Smearing bounds for a quantum plasma of four species

Point charges Z fill space on a rigid background of charge density −3/(4πr_s³), with Coulomb forces, in Hartree units. We bound the ground-state energy per particle, ε, at r_s = 0.05, 0.3, 0.6 and 4.

Species | Fixed share | Z | Mass | Statistics
A | 0.3 | 1 | 1 | Fermi, two flavours
B | 0.4 | 2 | 2 | Fermi, four flavours
C | 0.2 | 3 | 5 | Bose
D | 0.1 | 5 | 8 | Fermi, two flavours

Bounds are rounded outwards (lower ones down, upper ones up) unless marked ≈ or "about", and each species' trial energy is rounded up. Gaps come from the printed numbers.

Following Lieb and Narnhofer, smear each charge over a radius R, with a share Q(y) of it within yR. By Newton's theorem that lowers the repulsion, and with the self-energies Z²α/R added the electrostatic energy is positive. Here α = (1 + ∫₀¹Q²/y² dy)/2. The background costs ZβR²/(2r_s³) more, with β = ∫₀¹y² dQ. The best R = r_s∛(Zα/β) bounds the potential energy by −cZ^(5/3)/r_s, where c = (3/2)∛(α²β).

(a) The density ∝ y²(1 + y)(1 − y³) has Q = (72/47)y⁵ + (60/47)y⁶ − (45/47)y⁸ − (40/47)y⁹, so Q²/y² = (5184/2209)y⁸ + (8640/2209)y⁹ + (3600/2209)y¹⁰ − (6480/2209)y¹¹ − (11160/2209)y¹² − (4800/2209)y¹³ + (2025/2209)y¹⁴ + (3600/2209)y¹⁵ + (1600/2209)y¹⁶. Then 2α = 1 + 576/2209 + 864/2209 + 3600/24299 − 540/2209 − 11160/28717 − 2400/15463 + 135/2209 + 225/2209 + 1600/37553 = 45759933/37590553, and β = 360/329 + 45/47 − 36/47 − 360/517 = 2133/3619. So ∛(α/β) = 1.011 and c ≤ 0.9033.

(b) The density ∝ (1 + 5y)(1 − y³)/y has Q = (15/34)y² + (25/17)y³ − (3/17)y⁵ − (25/34)y⁶, so Q²/y² = (225/1156)y² + (375/289)y³ + (625/289)y⁴ − (45/289)y⁵ − (675/578)y⁶ − (625/289)y⁷ + (9/289)y⁸ + (75/289)y⁹ + (625/1156)y¹⁰. Then 2α = 1 + 75/1156 + 375/1156 + 125/289 − 15/578 − 675/4046 − 625/2312 + 1/289 + 15/578 + 625/12716 = 255865/178024, and β = 15/68 + 15/17 − 15/119 − 75/136 = 405/952. So ∛(α/β) = 1.191 and c ≤ 0.9052.

(c) The density ∝ (1 + 5y³)(1 − y³) has Q = (3/4)y³ + (3/2)y⁶ − (5/4)y⁹, so Q²/y² = (9/16)y⁴ + (9/4)y⁷ + (3/8)y¹⁰ − (15/4)y¹³ + (25/16)y¹⁶. Then 2α = 1 + 9/80 + 9/32 + 3/88 − 15/56 + 25/272 = 262197/209440, and β = 9/20 + 9/8 − 45/44 = 243/440. So ∛(α/β) = 1.043 and c ≤ 0.9006.

The uniform ball has α = β = 3/5 and c = 9/10, the best of these. Here ⟨Z^(5/3)⟩ = 0.3 + 0.4 × 3.1748 + 0.2 × 6.2403 + 0.1 × 14.620 = 4.2800, which one radius for all would raise to ∛(⟨Z²⟩²⟨Z⟩) = ∛(6.2² × 2.2) = 4.3894. Ideal Fermi seas bound the kinetic energy by (0.3 × 0.29274 + 0.4 × 0.11170 + 0.1 × 0.017592)/r_s² ≈ 0.13426/r_s². From above, fermions take the best of a Fermi sea, a polarized one and a polarized determinant of Gaussians on a bcc lattice while bosons take a Bogoliubov state or a bcc crystal of Gaussians. The species are either mixed but independent, or apart in neutral domains, and the table has each one's energy per particle.

r_s | 0.05 | 0.3 | 0.6 | 4
ε ≥, uniform balls of one radius | −25.31 | −11.68 | −6.212 | −0.9793
ε ≥, (a) | −23.62 | −11.40 | −6.071 | −0.9582
ε ≥, (b) | −23.79 | −11.43 | −6.085 | −0.9602
ε ≥, (c) | −23.39 | −11.36 | −6.052 | −0.9553
ε ≥, uniform balls with R ∝ ∛Z | −23.34 | −11.35 | −6.048 | −0.9547
A mixed | 112.38 (sea) | 2.47 (sea) | 0.421 (sea) | −0.0460 (crystal)
B mixed | 28.20 (sea) | −1.50 (sea) | −1.445 (crystal) | −0.3942 (crystal)
C mixed | −27.05 (Bogoliubov) | −8.38 (crystal) | −4.736 (crystal) | −0.8304 (crystal)
D mixed | −109.30 (crystal) | −23.19 (crystal) | −12.105 (crystal) | −1.9275 (crystal)
ε ≤, mixed | 28.66 | −3.85 | −2.609 | −0.5303
A apart | 432.82 (sea) | 10.76 (sea) | 2.306 (sea) | −0.0454 (sea)
B apart | 64.61 (sea) | −1.41 (sea) | −1.519 (polarized) | −0.5235 (crystal)
C apart | −40.70 (Bogoliubov) | −11.55 (crystal) | −6.815 (crystal) | −1.2524 (crystal)
D apart | −156.40 (crystal) | −36.43 (crystal) | −19.277 (crystal) | −3.1263 (crystal)
ε ≤, apart | 131.91 | −3.28 | −3.206 | −0.7861
best gap/(0.9⟨Z^(5/3)⟩/r_s) | 67% | 58% | 44% | 18%

With each species in its own neutral domain, the kinetic bound becomes about 0.42391/r_s², so ε ≥ 92.52 at r_s = 0.05. That exceeds the upper bound, so there they don't separate in that way.